Two electrons in an oblate quantum dot

Two electrons in a trap with frequencies 1, 1 and 1.5 have the relative Hamiltonian H = p² + ¼[x² + y² + 2.25z²] + λ/r on ℝ³, in oscillator units, with λ = 4. E₁ ≤ E₂ ≤ … are its triplet levels that are odd in z, with angular momentum 0 about that axis.

Bounds, including ρ, are rounded outwards (lower ones down, upper ones up). Gaps come from the printed numbers.

At λ = 0, the levels 1.5(i + ½) + (j + 1), with i odd and j = 0, 2, …, begin with 3.25 at (1, 0), 5.25 at (1, 2), 6.25 at (3, 0), 7.25 at (1, 4), 8.25 at (3, 2) and 9.25 at (1, 6). The tangent 4/r ≥ 6/2.36 − 2r²/2.36³ takes 0.60863 off each squared trap frequency, leaving modes 1.28116 and 0.62560. So E₁ ≥ 5.089 from 2.54237 + 1.5 × 1.28116 + 1 × 0.62560 and E₂ ≥ 6.340 from 2.54237 + 1.5 × 1.28116 + 3 × 0.62560.

Trial functions are rᵏ Y(l, m = 0) exp(−0.3r²), with θ the angle from the z axis and |l| ≤ k ≤ D. H sends rᵏ to [l(l + 1) − k(k + 1)]rᵏ⁻² + λrᵏ⁻¹ + (1.2k + 1.8)rᵏ + (−0.11 + 0.3125 cos²θ)rᵏ⁺², and between l = 1, 3 and 5, cos²θ has diagonal 3/5, 23/45, 59/117 and couplings √(12/175) and √(400/6237).

Levels rise with λ, and if Eₙ₊₁ ≥ ρ, a state with mean η < ρ and variance σ² proves Eₙ ≥ η − σ²/(ρ − η). So start from E₆ ≥ 9.25, and raise λ while the Ritz value of E₅ (D = 28) stays under that.
λ | Ritz values just below η | η − σ²/(ρ − η) | from here on
2.5 | 4.64, 6.33, 7.43, 8.19 | 9.1855 − (4.3×10⁻¹⁷)/(9.25 − 9.1855) | E₅ ≥ 9.185
4 | 5.38, 6.94, 8.09 | 8.7386 − (1.2×10⁻¹⁶)/(9.185 − 8.7386) | E₄ ≥ 8.738

At λ = 4, take ρ = 8.738. On the lowest three Ritz vectors, each negative eigenvalue μ of H − ρ against (H − ρ)² gives one of Lehmann's lower bounds ρ + 1/μ, from E₃ down. E₁'s gap is relative to its Coulomb shift 2.13.
D | functions | E₃ | E₂ | E₁ | σ² for E₁ | gap | time
4 | 6 | [7.66, 8.18] | [6.85, 7.13] | [5.378, 5.392] | 0.035 | 0.66% | 7 ms
6 | 12 | [8.059, 8.094] | [6.915, 6.955] | [5.38167, 5.38235] | 0.0022 | 0.032% | 9 ms
8 | 20 | [8.0879, 8.0896] | [6.9364, 6.9394] | [5.381973, 5.381999] | 8.5×10⁻⁵ | 0.0012% | 10 ms
12 | 42 | [8.0893782, 8.0893803] | [6.9385567, 6.9385615] | [5.381988775, 5.381988794] | 5.9×10⁻⁸ | 8.9×10⁻⁷% | 20 ms
For E₁ alone, ρ = 6.340 would have served too. E₁'s trial state has weights 0.9248, 0.0727, 0.0024 in l = 1, 3, 5, and under 0.0001 in each other l.